Free energy of the three-state Potts ferromagnet on the bilayer Lieb lattice

The infinite bilayer Lieb lattice has sites A to F in each cell (x,y). The bonds are A–B, A–C, A–C(−1,0), A–E, A–E(0,−1), B–D, B–D(−1,0), B–F, B–F(0,−1), C–D, E–F and their translates, where a bare letter means cell 0. Each site has one of the colours a, b, c, and δᵢⱼ is 1 for equal colours and 0 otherwise. The Boltzmann weight has a factor 2^δᵢⱼ for each bond. Z sums these weights on a box of N sites with free boundaries. Bound p = lim (ln Z)/N, which is −βf per site.

Bounds are rounded outwards (lower ones down, upper ones up). Gaps and percentages come from the printed numbers.

The best product state found is uniform. By Gibbs–Bogoliubov, p is at least any state's entropy plus its mean log weight, here ln 3 + (11/18) ln 2, so p ≥ 1.5222.

Order the sites by y, then x, then letter, and write the weight as a product of one factor W per site, which depends on that site and on a few earlier ones, its shield. Summing over the last site turns its W into a number R(shield), and so on backwards, so each site multiplies Z by between min R and max R. Moving a positive factor from some sites in one W to their translates in another leaves p unchanged, and can make R more even. Each site is numbered 0, and its shield 1, 2, … is the first k of its list, but always includes those before the semicolon, with which it interacts.
A: C(−1,0), E(0,−1); D(−1,0), F(0,−1), E(1,−1), F(1,−1), E(−1,0), E(2,−1)
B: A, D(−1,0), F(0,−1); F(1,−1), E(1,−1), F(−1,0), F(2,−1), E(−1,0)
C: A; E(1,−1), B, F(1,−1), E(2,−1), F(2,−1), E(3,−1), F(3,−1)
D: C, B; F(1,−1), E(1,−1), F(2,−1), E(2,−1), F(3,−1), E(3,−1)
E: A; B, E(−1,0), F(−1,0), E(−2,0), C, E(1,−1), F(−2,0)
F: E, B; F(−1,0), E(−1,0), F(−2,0), D, F(1,−1), E(−2,0)
Shield states are listed up to permuting the colours.

With nothing moved, only the sites that interact with site 0 matter.
A: W = 2^(δ₀₁ + δ₀₂), so R(aa) = 4 + 2 = 6, R(ab) = 2×2 + 1 = 5.
B: W = 2^(δ₀₁ + δ₀₂ + δ₀₃), so R(aaa) = 8 + 2 = 10, R(aab) = R(aba) = R(abb) = 4 + 2 + 1 = 7, R(abc) = 3×2 = 6.
C: W = 2^δ₀₁, and R = 2 + 2 = 4 always.
D: W = 2^(δ₀₁ + δ₀₂), so R(aa) = 4 + 2 = 6, R(ab) = 2×2 + 1 = 5.
E: W = 2^δ₀₁, and R = 2 + 2 = 4 always.
F: W = 2^(δ₀₁ + δ₀₂), so R(aa) = 4 + 2 = 6, R(ab) = 2×2 + 1 = 5.
Hence 5 × 6 × 4 × 5 × 4 × 5 ≤ e^(6p) ≤ 6 × 10 × 4 × 6 × 4 × 6, and 1.565 ≤ p ≤ 1.742.

At k = 2, move factors from 1,2 of A to 0,2 of C and 1,2 of F to 0,2 of E.
A: W = 2^(δ₀₁ + δ₀₂) · (5/6)^δ₁₂, and R = 10/3 + 2×5/6 = 5 always.
B: W = 2^(δ₀₁ + δ₀₂ + δ₀₃), so R(aaa) = 8 + 2 = 10, R(aab) = R(aba) = R(abb) = 4 + 2 + 1 = 7, R(abc) = 3×2 = 6.
C: W = 2^δ₀₁ · (6/5)^δ₀₂, so R(aa) = 12/5 + 2 = 22/5, R(ab) = 2 + 6/5 + 1 = 21/5.
D: W = 2^(δ₀₁ + δ₀₂), so R(aa) = 4 + 2 = 6, R(ab) = 2×2 + 1 = 5.
E: W = 2^δ₀₁ · (6/5)^δ₀₂, so R(aa) = 12/5 + 2 = 22/5, R(ab) = 2 + 6/5 + 1 = 21/5.
F: W = 2^(δ₀₁ + δ₀₂) · (5/6)^δ₁₂, and R = 10/3 + 2×5/6 = 5 always.
Hence 5 × 6 × 21/5 × 5 × 21/5 × 5 ≤ e^(6p) ≤ 5 × 10 × 22/5 × 6 × 22/5 × 5, and 1.581 ≤ p ≤ 1.713.

At k = 3, move factors from 1,2 of A to 0,2 of C; 1,3 of A to 1,0 of D; 1,2 of B to 0,3 of A; 2,3 of B to 0,3 of D; 1,2 of D to 0,3 of C; 1,2 of E to 1,0 of B and 1,2 of F to 0,2 of E.
A: W = 2^(δ₀₁ + δ₀₂) · (5/6)^(−δ₀₃ + δ₁₂) · (18/19)^δ₁₃, so R(aaa) = 72/19 + 2×15/19 = 102/19, R(aab) = 10/3 + 1 + 5/6 = 31/6, R(aba) = 216/95 + 36/19 + 18/19 = 486/95, R(abb) = 2 + 12/5 + 1 = 27/5, R(abc) = 2×2 + 6/5 = 26/5.
B: W = 2^(δ₀₁ + δ₀₂ + δ₀₃) · (5/6)^(δ₁₂ + δ₂₃) · (20/19)^δ₀₁, so R(aaa) = 1000/171 + 2×25/36 = 275/38, R(aab) = 200/57 + 5/3 + 5/6 = 685/114, R(aba) = 80/19 + 2 + 1 = 137/19, R(abb) = 100/57 + 10/3 + 5/6 = 225/38, R(abc) = 40/19 + 2×2 = 116/19.
C: W = 2^δ₀₁ · (6/5)^(δ₀₂ + δ₀₃), so R(aaa) = 72/25 + 2 = 122/25, R(aab) = R(aba) = 12/5 + 6/5 + 1 = 23/5, R(abb) = 2 + 36/25 + 1 = 111/25, R(abc) = 2 + 2×6/5 = 22/5.
D: W = 2^(δ₀₁ + δ₀₂) · (19/18)^δ₀₁ · (6/5)^(δ₀₃ − δ₁₂), so R(aaa) = 38/9 + 2×5/6 = 53/9, R(aab) = 95/27 + 1 + 5/6 = 289/54, R(aba) = 38/15 + 2 + 1 = 83/15, R(abb) = 19/9 + 12/5 + 1 = 248/45, R(abc) = 19/9 + 2 + 6/5 = 239/45.
E: W = 2^δ₀₁ · (19/20)^δ₁₂ · (6/5)^δ₀₂, so R(aaa) = R(aab) = 57/25 + 2×19/20 = 209/50, R(aba) = R(abb) = R(abc) = 2 + 6/5 + 1 = 21/5.
F: W = 2^(δ₀₁ + δ₀₂) · (5/6)^δ₁₂, and R = 10/3 + 2×5/6 = 5 always.
Hence 486/95 × 225/38 × 22/5 × 239/45 × 209/50 × 5 ≤ e^(6p) ≤ 27/5 × 275/38 × 122/25 × 53/9 × 21/5 × 5, and 1.600 ≤ p ≤ 1.679.

Next, arbitrary moved factors are optimized for each side separately, the lower one by a local search. The upper bound is then the Markov entropy decomposition, which replaces the entropy per site by that of a site given its shield. Gaps are relative to Δ = p − 1.5222, the gain over uniformly random states, which is 0.110 at the midpoint of the best bounds.
k | shield states | p ≥ | p ≤ | gap/Δ | time
1 | 13 | 1.565 | 1.742 | 161% | 0.1 s
2 | 15 | 1.584 | 1.712 | 116% | 0.1 s
3 | 30 | 1.608 | 1.669 | 55% | 0.1 s
4 | 84 | 1.625 | 1.642 | 15% | 0.2 s
5 | 246 | 1.6284 | 1.6381 | 8.8% | 0.2 s
6 | 732 | 1.6307 | 1.6342 | 3.2% | 0.5 s
7 | 2,190 | 1.6309 | 1.6338 | 2.6% | 2 s
8 | 6,564 | 1.6312 | 1.6334 | 2.0% | 24 s

The Bethe approximation, 1.6260, lies 4.7% of Δ below the best lower bound. At k = 5, the upper bound is 1.742 with nothing moved, no better with one-site factors, 1.6414 with pairs, 1.6382 with triples and 1.6381 with four-site factors, as with all factors.

The local distribution that attains the k = 8 upper bound has, uncertified, ⟨δᵢⱼ⟩ = 0.528, against 0.333 in the product state. With the weight 2^(δᵢⱼ) changed to w^(δᵢⱼ), the bounds on p are these.
w | product state ≥ | k = 5 ≥ | k = 5 ≤
5/4 | 1.234 | 1.245383 | 1.245443
3/2 | 1.346 | 1.38150 | 1.38231
5/3 | 1.410 | 1.4672 | 1.4696
2 | 1.522 | 1.6284 | 1.6381
5/2 | 1.782 | 1.849 | 1.886
3 | 2.069 | 2.088 | 2.130
5 | 2.961 | 2.9628 | 2.9700